Two-electron density-matrix bounds for 1,2-azaborine (C₄H₆BN), (8e, 8o)

The model geometry is planar Cs, with these bond lengths in Å: B–N 1.42; B–C4 1.51; C1–N 1.35; C1–C2 1.36; C2–C3 1.41; C3–C4 1.36; B–H1 1.17; N–H2 1.01; C1–H3 1.08; C2–H4 1.08; C3–H5 1.08; C4–H6 1.08. Angles: C4–B–N 115°, C1–N–B 123°, C3–C4–B 119°, H1–B–N 119°, H2–N–B 121°, H6–C4–B 123°, H3–C1–N 118°, H5–C3–C4 121°, H4–C2–C1 120°. H is the Coulomb Hamiltonian of 8 electrons in the 8 natural orbitals of a ¹A′ CASSCF/6-31G solution, with 17 inner orbitals (17 a′) kept full. This finite model is defined by its integrals in double precision, and its lower bounds say nothing about the continuum.

Orbitals (Cs labels; main atomic weights):
1 (a′): σ(C3–H5); H5 1s 44%, C3 2p 41%
2 (a″): π(B–N, C1–N); N 2p 64%, B 2p 15%
3 (a″): π(C–C); C2 2p 40%, C3 2p 32%
4 (a″): π(C–C, B–C); C4 2p 36%, C1 2p 29%, C3 2p 13%
5 (a″): π*(C–N, C–C); C1 2p 34%, C4 2p 30%, C3 2p 17%
6 (a″): π*(C1–C2, C2–C3); C2 2p 38%, C3 2p 34%
7 (a″): π*(B–N, B–C4); B 2p 54%, N 2p 14%, non-valence 16%
8 (a′): σ*(C3–H5); H5 1s 54%, C3 2p 26%

The determinant Φ with occupations |22220000⟩ lies at −234.0472 hartree. E is H's lowest singlet eigenvalue, in millihartree (mEh) from there, and −E will be called the correlation energy. How closely does each positivity condition bound E, and what does it forbid?

Energy bounds are rounded outwards (lower ones down, upper ones up). The gaps and percentages that follow come from the printed numbers, and are rounded down where marked ≥.

⟨H⟩ is linear in the one- and two-electron density matrices (the moments), so its minimum under conditions that every state obeys is a lower bound, here certified in interval arithmetic. The minimizing moments are called the optimum. With annihilators a, occupations n = a†a and their total N, ⟨B†B⟩ ≥ 0 for any linear combination B of monomials aa (D), a†a† (Q) or a†a (G). For aaa (T1) or a†aa (T2), the three-electron terms cancel in ⟨B†B + BB†⟩ ≥ 0. The moments are spin-invariant, and obey the sum rules ⟨X(N − 8)⟩ = ⟨XS_z⟩ = 0 for X = 1 or a†a. So the 8 electrons form 10 singlet and 18 triplet pairs, as do the 8 holes. The 616 distinct moments fill blocks of these sizes.
operators | A′ | A″
D, Q, spin 0 | 24 | 12
D, Q, spin 1 | 16 | 12
G, spin 0 | 40 | 24
G, spin 1 | 40 | 24
T1, spin 1/2 | 74 | 94
T1, spin 3/2 | 30 | 26
T2, spin 1/2 | 224 | 288
T2, spin 3/2 | 104 | 120

H couples Φ by V = 102 mEh to a function with occupations |22111100⟩ that lies Δ = 749 above it, so those two alone reach about Δ/2 − √(V² + Δ²/4) = −14. Full CI (924 ¹A′ functions) gives a state Ψ with the leading weights |22220000⟩ 0.899, |22111100⟩ 0.026, |22202000⟩ 0.025, |22020200⟩ 0.0084, |02220002⟩ 0.0074, |20220020⟩ 0.0041 and occupations 1.981, 1.972, 1.937, 1.902, 0.104, 0.061, 0.024, 0.019. Ψ proves E ≤ −86.914 and is numerically exact, so a lower bound's gap to that is its own slack. Among cheaper upper bounds, CISD (87 functions) gives −81.2, CISDT (299 functions) gives −81.9 and CISDTQ (625 functions) gives −86.793.

In the ladder, Pauli caps each spin orbital at one electron. An eigenvalue is the least value of a condition's mean square over B with coefficients of norm 1, and the last column has those below −10⁻⁵ of the next two conditions, at each optimum.
conditions | E ≥ | gap | gap over −E | seconds | eigenvalues
D | −4645 | 4558.086 | 5244% | 0.2 | Q −3.0, G −12
D+Pauli | −2914 | 2827.086 | 3253% | 0.2 | Q −1.0, G −6.0
DQ | −713 | 626.086 | 720% | 0.2 | G −3.0, T1 −0.50
DG | −103.67 | 16.756 | 19% | 0.3 | Q −0.035, T1 −0.037
DQG | −98.85 | 11.936 | 14% | 0.3 | T1 −0.011, T2 −0.018
DQG+T1 | −89.40 | 2.486 | 2.9% | 0.6 | T2 −0.0033
DQG+T2 | −87.202 | 0.288 | 0.33% | 3.8 | T1 −0.00005
DQG+T1+T2 | −87.199 | 0.285 | 0.33% | 5.5 | –

D alone lets orbital 1 [σ(C3–H5)] hold 3.95 electrons, and Pauli closes 38% of the D gap.

The D+Pauli optimum violates Q, for example on orbital 1 [σ(C3–H5)]. For B = a†₁↑a†₁↓, B†B = (1−n₁↑)(1−n₁↓) = 1 − n₁↑ − n₁↓ + n₁↑n₁↓ has the mean 0.008 in Ψ, but −0.981 in that optimum. In all, Q closes 78% of the D+Pauli gap. Imposing this inequality alone gives E ≥ −2373, or 25% of the gain from Q.

The DQ optimum violates G, for example on orbitals 1 [σ(C3–H5)] and 2 [π(B–N, C1–N)]. For B = a†₁↑a₂↓, B†B = (1−n₁↑)n₂↓ = n₂↓ − n₁↑n₂↓ has the mean 0.009 in Ψ, but −1.064 in that optimum. In all, G closes 98% of the DQ gap. Imposing this inequality alone gains next to nothing. All of G on these 2 orbitals gains next to nothing.

The DG optimum violates Q, for example on orbitals 2 [π(B–N, C1–N)], 4 [π(C–C, B–C)] and 5 [π*(C–N, C–C)]. Take B₁ = a†₅↑a†₅↓, B₂ = a†₄↑a†₄↓ and B₃ = a†₂↑a†₂↓.
rounded mean of | Ψ | DG
B₁†B₁ = (1−n₅↑)(1−n₅↓) = 1 − n₅↑ − n₅↓ + n₅↑n₅↓ | 0.9286 | 0.9269
B₂†B₂ = (1−n₄↑)(1−n₄↓) = 1 − n₄↑ − n₄↓ + n₄↑n₄↓ | 0.0319 | 0.0330
B₃†B₃ = (1−n₂↑)(1−n₂↓) = 1 − n₂↑ − n₂↓ + n₂↑n₂↓ | 0.0089 | 0.0143
B₁†B₂ = a₅↓a₅↑a†₄↑a†₄↓ = a†₄↑a†₄↓a₅↓a₅↑ | −0.1570 | −0.1636
B₁†B₃ = a₅↓a₅↑a†₂↑a†₂↓ = a†₂↑a†₂↓a₅↓a₅↑ | −0.0362 | −0.0729
B₂†B₃ = a₄↓a₄↑a†₂↑a†₂↓ = a†₂↑a†₂↓a₄↓a₄↑ | 0.0057 | −0.0016
For B = B₁ + 3B₂ + 3B₃, the last column gives ⟨B†B⟩ = 0.9269 + 9×0.0330 + 9×0.0143 − 6×0.1636 − 6×0.0729 − 18×0.0016 = −0.0952, against 0.2392 in Ψ. In all, Q closes 29% of the DG gap. Imposing this 3×3 block alone gives E ≥ −103.59, or 1.7% of the gain from Q. All of Q on these 3 orbitals gives E ≥ −103.55, or 2.5% of that gain.

The DQG optimum violates T1, for example on orbitals 3 [π(C–C)], 4 [π(C–C, B–C)] and 6 [π*(C1–C2, C2–C3)]. Take B₁ = a₆↓a₄↑a₃↑ and B₂ = a₆↑a₄↑a₃↓ (braces are anticommutators).
rounded mean of | Ψ | DQG
{B₁†, B₁} = n₃↑n₄↑n₆↓ + (1−n₃↑)(1−n₄↑)(1−n₆↓) = 1 − n₃↑ − n₄↑ − n₆↓ + n₃↑n₄↑ + n₃↑n₆↓ + n₄↑n₆↓ | 0.0067 | 0.0051
{B₂†, B₂} = n₃↓n₄↑n₆↑ + (1−n₃↓)(1−n₄↑)(1−n₆↑) | 0.0071 | 0.0001
{B₁†, B₂} = [n₄↑ + (1−n₄↑)]a†₃↑a†₆↓a₆↑a₃↓ = a†₃↑a†₆↓a₆↑a₃↓ | 0.0044 | 0.0049
In the last column the cross term's size exceeds the Cauchy–Schwarz limit √(0.0051×0.0001) = 0.0007. For B = B₁ − B₂, ⟨B†B + BB†⟩ = 0.0051 + 0.0001 − 2×0.0049 = −0.0046, against 0.0050 in Ψ. In all, T1 closes 79% of the DQG gap. Imposing this 2×2 block alone gives E ≥ −98.77, or 0.8% of the gain from T1. All of T1 on these 3 orbitals gives E ≥ −98.71, or 1.5% of that gain.

The DQG optimum violates T2, for example on orbitals 3 [π(C–C)], 5 [π*(C–N, C–C)] and 6 [π*(C1–C2, C2–C3)]. Take B₁ = a†₆↓a₆↑a₅↑ and B₂ = a†₃↓a₅↑a₃↑.
rounded mean of | Ψ | DQG
{B₁†, B₁} = n₅↑n₆↑(1−n₆↓) + (1−n₅↑)(1−n₆↑)n₆↓ = n₆↓ + n₅↑n₆↑ − n₅↑n₆↓ − n₆↑n₆↓ | 0.0065 | 0.0046
{B₂†, B₂} = n₃↑(1−n₃↓)n₅↑ + (1−n₃↑)n₃↓(1−n₅↑) | 0.0083 | 0.0013
{B₁†, B₂} = −[n₅↑ + (1−n₅↑)]a†₃↓a†₆↑a₆↓a₃↑ = −a†₃↓a†₆↑a₆↓a₃↑ | −0.0044 | −0.0049
In the last column the cross term's size exceeds the Cauchy–Schwarz limit √(0.0046×0.0013) = 0.0024. For B = B₁ + B₂, ⟨B†B + BB†⟩ = 0.0046 + 0.0013 − 2×0.0049 = −0.0039, against 0.0060 in Ψ. In all, T2 closes 98% of the DQG gap. Imposing this 2×2 block alone gives E ≥ −98.79, or 0.5% of the gain from T2. All of T2 on these 3 orbitals gives E ≥ −98.45, or 3.4% of that gain.

The DQG+T1 optimum violates T2, for example on orbitals 5 [π*(C–N, C–C)], 6 [π*(C1–C2, C2–C3)] and 8 [σ*(C3–H5)]. Take B₁ = a†₈↓a₈↑a₅↑ and B₂ = a†₈↓a₈↑a₆↑.
rounded mean of | Ψ | DQG+T1
{B₁†, B₁} = n₅↑n₈↑(1−n₈↓) + (1−n₅↑)(1−n₈↑)n₈↓ = n₈↓ + n₅↑n₈↑ − n₅↑n₈↓ − n₈↑n₈↓ | 0.00080 | 0.00070
{B₂†, B₂} = n₆↑n₈↑(1−n₈↓) + (1−n₆↑)(1−n₈↑)n₈↓ | 0.00055 | 0.00038
{B₁†, B₂} = [n₈↑(1−n₈↓) − (1−n₈↑)n₈↓]a†₅↑a₆↑ = (n₈↑ − n₈↓)a†₅↑a₆↑ | −0.00045 | −0.00065
In the last column the cross term's size exceeds the Cauchy–Schwarz limit √(0.00070×0.00038) = 0.00052. For B = B₁ + B₂, ⟨B†B + BB†⟩ = 0.00070 + 0.00038 − 2×0.00065 = −0.00022, against 0.00045 in Ψ. In all, T2 closes 89% of the DQG+T1 gap. Imposing this 2×2 block alone gains next to nothing. All of T2 on these 3 orbitals gains next to nothing.

The optima's moments, here and above, are uncertified. In this selection, n with no arrow counts both spins, and S is an orbital's spin.
rounded mean of | Ψ | DQG+T1+T2 | DQG+T1 | DQG | DQ
n₁ | 1.981 | 1.981 | 1.979 | 1.979 | 1.000
n₂ | 1.972 | 1.972 | 1.971 | 1.964 | 1.000
n₃ | 1.937 | 1.936 | 1.935 | 1.929 | 1.000
n₄ | 1.902 | 1.902 | 1.898 | 1.893 | 1.000
n₅ | 0.104 | 0.105 | 0.109 | 0.113 | 1.000
n₆ | 0.061 | 0.062 | 0.064 | 0.070 | 1.000
n₇ | 0.024 | 0.024 | 0.025 | 0.031 | 1.000
n₈ | 0.019 | 0.019 | 0.019 | 0.021 | 1.000
a†₅↑a†₅↓a₄↓a₄↑ | −0.157 | −0.157 | −0.159 | −0.157 | 0.132
a†₆↑a†₆↓a₃↓a₃↑ | −0.094 | −0.095 | −0.097 | −0.121 | 0.170
a†₈↑a†₈↓a₁↓a₁↑ | −0.090 | −0.090 | −0.091 | −0.093 | 0.000
S₅·S₆ | −0.015 | −0.015 | −0.014 | −0.009 | −0.227
S₃·S₄ | −0.014 | −0.014 | −0.013 | −0.007 | 0.127

So −87.199 ≤ E ≤ −86.914. CISD provably holds at least 81.2/98.85 ≥ 82.1% of the correlation energy by DQG, and 81.2/87.199 ≥ 93.1% by DQG+T1+T2.